Inner projections for a two-electron quantum dot

Two electrons in ℝ² have H = ½(p₁² + p₂² + r₁² + r₂²) + V in oscillator units, with V = 0.8/r at distance r. In effective atomic units that is ω = 25/16. E is the lowest level with relative angular momentum 0 (a singlet) and an unexcited centre of mass.

Bounds are rounded outwards (lower ones down, upper ones up). Gaps come from the printed numbers.

Write the state as f(r) times the free exp(−r²/4). On f, H = 2 + K + V, and means ⟨…⟩ have the weight r exp(−r²/2). Here Krᵏ = k rᵏ − k² rᵏ⁻², so Kr = −1/r + r and Kr² = −4 + 2r². Its levels are 0, 2, 4, … ⟨Krᵏ⟩ = 0 and ⟨r⟩ = μ = √(π/2) ≈ 1.253314 give ⟨r⁻¹⟩ = μ, ⟨r²⟩ = 2, ⟨r³⟩ = 3μ, ⟨r⁴⟩ = 8 and ⟨r⁵⟩ = 15μ.

Schwarz's inequality gives V ≥ |g⟩⟨g|/⟨g²/V⟩ for any g. Choosing g = (K − ε)f makes this weaker repulsion solvable: it lifts as many of K's levels above ε as the quadratic form G = ⟨fg⟩ + ⟨g²/V⟩ has negative directions. Try f = 1 + (4/5)r, with Kf = −(4/5)/r + (4/5)r and 1/V = r/0.8:
⟨f²⟩ = ⟨1 + (8/5)r + (16/25)r²⟩ = 1 + (8/5)μ + 32/25 = 57/25 + (8/5)μ
⟨f Kf⟩ = ⟨−(4/5)/r − 16/25 + (4/5)r + (16/25)r²⟩ = −(4/5)μ − 16/25 + (4/5)μ + 32/25 = 16/25
⟨rf²⟩ = ⟨r + (8/5)r² + (16/25)r³⟩ = μ + 16/5 + (48/25)μ = 16/5 + (73/25)μ
⟨rf Kf⟩ = ⟨−4/5 − (16/25)r + (4/5)r² + (16/25)r³⟩ = −4/5 − (16/25)μ + 8/5 + (48/25)μ = 4/5 + (32/25)μ
⟨r(Kf)²⟩ = ⟨(16/25)/r − (32/25)r + (16/25)r³⟩ = (16/25)μ − (32/25)μ + (48/25)μ = (32/25)μ.
So G ≈ 2.6453 − 10.296ε + 8.5746ε², negative from 0.372 to 0.828. Hence E − 2 ≥ 0.828. This f has the exact cusp, so (K + V)f = 16/25 + (4/5)r, with mean 0.83176 and variance 0.00194. Temple's bound with the free level 2 is 0.830.

At ε = 0.83, one level must be lifted:
f = 1 + 0.77r − 0.023r²
g = −0.77/r − 0.738 + 0.1309r − 0.02691r²
⟨fg⟩ ≈ ⟨−0.77/r − 1.3309 − 0.41965r + 0.090857r² − 0.0237314r³ + 0.00061893r⁴⟩ ≈ −2.7245
⟨g²/V⟩ ≈ ⟨0.741125/r + 1.42065 + 0.428823r − 0.189709r² + 0.0710675r³ − 0.0088063r⁴ + 0.000905185r⁵⟩ ≈ 2.7213.
G ≈ −0.0032 < 0, so E − 2 ≥ 0.83. Bazley's projection on 1, 2, 4, 8 and 16 of K's eigenfunctions gives 0.638, 0.718, 0.761, 0.786 and 0.801.

Building f from the first n of 1, r, r², …, with Rayleigh–Ritz in the same, encloses E − 2. Gaps are relative to V's shift of this level, about 0.831.
n | lower | upper | gap | time
2 | 0.8296 | 0.8312 | 0.19% | 7 ms
3 | 0.830810 | 0.830885 | 0.0090% | 9 ms
4 | 0.8308721 | 0.8308776 | 0.00066% | 10 ms
6 | 0.830877142 | 0.830877184 | 5.1×10⁻⁶% | 20 ms
So 2.830877142 ≤ E ≤ 2.830877184.